A local average in the hard-core lattice gas on the square lattice with two types of bond

The infinite square lattice has a site at each integer (x,y). Sites that differ by (1,0) share a bond of type 1, and those that differ by (0,1) share a bond of type 2. Each site holds n = 0 or 1 particles. The Boltzmann weight has a factor (1 − nᵢnⱼ) for each bond of type 1 and (1/2)^(nᵢnⱼ) for each bond of type 2. Bound ⟨nᵢ⟩ on site (0,0), averaged over the lattice's symmetries, in any periodic Gibbs state.

Bounds are rounded outwards (lower ones down, upper ones up), and the gaps between them come from the printed numbers.

Averaging over lattice symmetries keeps a state Gibbs. In a Gibbs state any finite set of free sites has Boltzmann probabilities given its boundary (the Dobrushin–Lanford–Ruelle equations), but the boundary's distribution is unknown. So any quantity's average lies between its least and greatest conditional mean, and terms that average to zero by symmetry may be added to it first. The tables give these conditional means, with one boundary state for each distinct row of means, and in each ⟨X⟩ is the wanted average. Boundary states that break an exclusion, or leave the free sites no allowed state, cannot occur and are left out.

Let site 0 = (0,0) be free, with the boundary 1 = (1,0), 2 = (−1,0), 3 = (0,1), 4 = (0,−1). Take X = n₀, Y = (n₁ + n₂ + n₃ + n₄)/4 and V = (n₃ + n₄)/2. By symmetry ⟨X⟩ = ⟨Y⟩ and ⟨X⟩ = ⟨V⟩.
boundary | odds 0:1 | X | Y | V | X − (6/7)(X − Y) + (2/7)(X − V) | X − (4/15)(X − Y) − (1/15)(X − V)
0000 | 1:1 | 1/2 | 0 | 0 | 3/14 | 1/3
0001 | 2:1 | 1/3 | 1/4 | 1/2 | 3/14 | 0.322
0011 | 4:1 | 1/5 | 1/2 | 1 | 0.229 | 1/3
0100 | 1:0 | 0 | 1/4 | 0 | 3/14 | 0.067
0101 | 1:0 | 0 | 1/2 | 1/2 | 0.286 | 0.167
0111 | 1:0 | 0 | 3/4 | 1 | 0.357 | 0.267
1100 | 1:0 | 0 | 1/2 | 0 | 0.429 | 0.133
1101 | 1:0 | 0 | 3/4 | 1/2 | 0.500 | 0.233
1111 | 1:0 | 0 | 1 | 1 | 0.571 | 1/3
X − (6/7)(X − Y) + (2/7)(X − V) is least at 0000, 0001 and 0100, so ⟨X⟩ ≥ 3/14. X − (4/15)(X − Y) − (1/15)(X − V) is greatest at 0000, 0011 and 1111, so ⟨X⟩ ≤ 1/3.

Let sites 0 = (0,0) and 1 = (1,0) be free, with the boundary 2 = (−1,0), 3 = (0,1), 4 = (0,−1), 5 = (2,0), 6 = (1,1), 7 = (1,−1). Take X = (n₀ + n₁)/2, Y = (n₂ + n₅)/2 and V = (n₂ + n₃ + n₄ + n₅ + n₆ + n₇)/6. By symmetry ⟨X⟩ = ⟨Y⟩ and ⟨X⟩ = ⟨V⟩.
boundary | odds 00:01:10 | X | Y | V | X − (1/6)(X − Y) − (1/6)(X − V) | X − (1/7)(X − Y)
000000 | 1:1:1 | 1/3 | 0 | 0 | 2/9 | 2/7
000001 | 2:1:2 | 3/10 | 0 | 1/6 | 0.228 | 0.257
000011 | 4:1:4 | 5/18 | 0 | 1/3 | 0.241 | 0.238
000100 | 1:0:1 | 1/4 | 1/2 | 1/6 | 0.278 | 2/7
000101 | 1:0:1 | 1/4 | 1/2 | 1/3 | 0.306 | 2/7
000111 | 1:0:1 | 1/4 | 1/2 | 1/2 | 0.333 | 2/7
001010 | 2:1:1 | 1/4 | 0 | 1/3 | 2/9 | 0.214
001100 | 2:0:1 | 1/6 | 1/2 | 1/3 | 0.250 | 0.214
001110 | 2:0:1 | 1/6 | 1/2 | 1/2 | 0.278 | 0.214
011100 | 4:0:1 | 1/10 | 1/2 | 1/2 | 0.233 | 0.157
100100 | 1:0:0 | 0 | 1 | 1/3 | 2/9 | 0.143
100101 | 1:0:0 | 0 | 1 | 1/2 | 0.250 | 0.143
100111 | 1:0:0 | 0 | 1 | 2/3 | 0.278 | 0.143
X − (1/6)(X − Y) − (1/6)(X − V) is least at 000000, 001010 and 100100, so ⟨X⟩ ≥ 2/9. X − (1/7)(X − Y) is greatest at 000000, 000100 and two other rows, so ⟨X⟩ ≤ 2/7.

Using every such identity gives a linear program for the boundary states' probabilities. Each row below adds one set of free sites, which replaces any that it contains. Gaps are relative to |⟨nᵢ⟩|, which is 0.253 at the last row's midpoint.
region added | unknowns | ⟨nᵢ⟩ ≥ | ⟨nᵢ⟩ ≤ | gap | time
each single site | 9 | 0.214 | 0.334 | 47% | <0.01 s
(0,0), (0,1) | 24 | 0.215 | 0.297 | 32% | <0.01 s
(0,0), (1,0) | 38 | 0.230 | 0.268 | 15% | 0.01 s
(0,0), (1,0), (0,1) | 96 | 0.232 | 0.265 | 13% | 0.04 s
(0,0), (0,1), (0,2) | 180 | 0.232 | 0.265 | 13% | 0.08 s
(0,0), (1,0), (0,1), (1,1) | 127 | 0.232 | 0.265 | 13% | 0.04 s
(1,−1), (0,0), (1,0), (2,0), (1,1) | 127 | 0.247 | 0.265 | 7.1% | 0.05 s
(1,−1), (0,0), (1,0), (2,0), (0,1), (1,1) | 384 | 0.247 | 0.259 | 4.7% | 0.6 s
(0,0), (1,0), (0,1), (1,1), (2,1), (0,2), (1,2) | 312 | 0.247 | 0.259 | 4.7% | 0.5 s
(1,−1), (0,0), (1,0), (2,0), (0,1), (1,1), (2,1), (1,2) | 600 | 0.247 | 0.258 | 4.3% | 2 s

In row 8, the range is [0.123, 0.501] from one region and its own symmetries alone, [0.242, 0.266] with identities between single sites and [0.246, 0.259] with those between pairs. Using translations as the only lattice symmetry gives [0.247, 0.260]. With the weight (1/2)^(nᵢnⱼ) changed to w^(nᵢnⱼ), row 8 gives [0.228, 0.245] at w = 1/5, [0.237, 0.251] at w = 1/3, [0.257, 0.267] at w = 2/3 and [0.263, 0.275] at w = 4/5.